A particle on a graph of seven sites and nine bonds with one lead

A particle hops with amplitude −1 along the bonds 1–2, 2–3, 2–4, 2–5, 2–6, 2–7, 4–7, 5–7, 6–7, and along semi-infinite chains: one at site 4. The graph's sites have energies ε, and the chains' sites 0. Is the bottom of the spectrum, E₀, a bound state below the band edge −2?
  (a) ε = (0, −1, 1, −1, 0, −1, 1)
  (b) ε = (1, 2, 3, 1, 2, 0, 1)
  (c) ε = (0, 2, 1, 0, 2, 0, 1)
  (d) ε = (1, 0, 1, 2, 1, 0, 1)

Bounds are rounded outwards (lower ones down, upper ones up). Percentages come from the rounded numbers as printed.

(a) No hopping is positive, so for any positive ψ, H minus the ratios Hψ/ψ is a sum of squares. The least ratio is therefore a lower bound, even if ψ is not normalizable. Let ψ change by a factor x with each step out along a chain, where the ratio is then −x − 1/x. With x = 3/10 and ψ = (7, 26, 6, 17, 11, 15, 15), Hψ on the graph is
  −26, −26 − 7 − 6 − 17 − 11 − 15 − 15 = −97, 6 − 26 = −20, −17 − 26 − 15 − 51/10 = −631/10, −26 − 15 = −41, −15 − 26 − 15 = −56, 15 − 26 − 17 − 11 − 15 = −54
The least ratio is −56/15 there and −109/30 outside, so E₀ ≥ −56/15 ≥ −3.7334.

For an upper bound, take x = 2/7 and ψ = (2, 9, 2, 6, 4, 5, 5). A chain at site i has the amplitudes ψᵢx, ψᵢx², …, which add ψᵢ²x²/(1 − x²) to the squared norm and −2ψᵢ²x/(1 − x²) to the energy. Over the chains Σψᵢ² = 36, so ⟨H⟩ = [−2(18 + 18 + 54 + 36 + 45 + 45 + 30 + 20 + 25) − 81 + 4 − 36 − 25 + 25 − 36·(28/45)]/[191 + 36·(4/45)] = −3587/971 ≤ −3.6941. As that is below −2, the particle binds.

Hence −3.7334 ≤ E₀ ≤ −3.6941, a gap of 2.3% of the trial state's binding energy (3.6941 − 2 = 1.6941). Numerically (uncertified) E₀ ≈ −3.6998, so the lower bound has 85% of the slack.

(b) With x = 3/4 and ψ = (7, 19, 4, 17, 10, 19, 21), Hψ is
  7 − 19 = −12, 38 − 7 − 4 − 17 − 10 − 19 − 21 = −40, 12 − 19 = −7, 17 − 19 − 21 − 51/4 = −143/4, 20 − 19 − 21 = −20, −19 − 21 = −40, 21 − 19 − 17 − 10 − 19 = −44
The least ratio is −40/19 there and −25/12 outside, so E₀ ≥ −40/19 ≥ −2.1053.

For an upper bound, take x = 3/4 and ψ = (2, 6, 1, 6, 3, 6, 7). Over the chains Σψᵢ² = 36, so ⟨H⟩ = [−2(12 + 6 + 36 + 18 + 36 + 42 + 42 + 21 + 42) + 4 + 72 + 3 + 36 + 18 + 49 − 36·(24/7)]/[171 + 36·(9/7)] = −3160/1521 ≤ −2.0775. As that is below −2, the particle binds.

Hence −2.1053 ≤ E₀ ≤ −2.0775, a gap of 36% of the trial state's binding energy (2.0775 − 2 = 0.0775). Numerically E₀ ≈ −2.0823, so the lower bound has 83% of the slack.

(c) With x = 4/7 and ψ = (9, 21, 7, 24, 10, 19, 22), Hψ is
  −21, 42 − 9 − 7 − 24 − 10 − 19 − 22 = −49, 7 − 21 = −14, −21 − 22 − 96/7 = −397/7, 20 − 21 − 22 = −23, −21 − 22 = −43, 22 − 21 − 24 − 10 − 19 = −52
The least ratio is −26/11 there and −65/28 outside, so E₀ ≥ −26/11 ≥ −2.3637.

For an upper bound, take x = 4/7 and ψ = (3, 7, 2, 8, 3, 6, 7). Over the chains Σψᵢ² = 64, so ⟨H⟩ = [−2(21 + 14 + 56 + 21 + 42 + 49 + 56 + 21 + 42) + 98 + 4 + 18 + 49 − 64·(56/33)]/[220 + 64·(16/33)] ≤ −2.3248. As that is below −2, the particle binds.

Hence −2.3637 ≤ E₀ ≤ −2.3248, a gap of 12% of the trial state's binding energy (2.3248 − 2 = 0.3248). Numerically E₀ ≈ −2.3276, so the lower bound has 93% of the slack.

(d) With x = 4/9 and ψ = (6, 22, 6, 9, 10, 14, 15), Hψ is
  6 − 22 = −16, −6 − 6 − 9 − 10 − 14 − 15 = −60, 6 − 22 = −16, 18 − 22 − 15 − 4 = −23, 10 − 22 − 15 = −27, −22 − 15 = −37, 15 − 22 − 9 − 10 − 14 = −40
The least ratio is −30/11 there and −97/36 outside, so E₀ ≥ −30/11 ≥ −2.7273.

For an upper bound, take x = 4/9 and ψ = (2, 7, 2, 3, 3, 4, 5). Over the chains Σψᵢ² = 9, so ⟨H⟩ = [−2(14 + 14 + 21 + 21 + 28 + 35 + 15 + 15 + 20) + 4 + 4 + 18 + 9 + 25 − 9·(72/65)]/[116 + 9·(16/65)] ≤ −2.6728. As that is below −2, the particle binds.

Hence −2.7273 ≤ E₀ ≤ −2.6728, a gap of 8.1% of the trial state's binding energy (2.6728 − 2 = 0.6728). Numerically E₀ ≈ −2.6838, so the lower bound has 80% of the slack.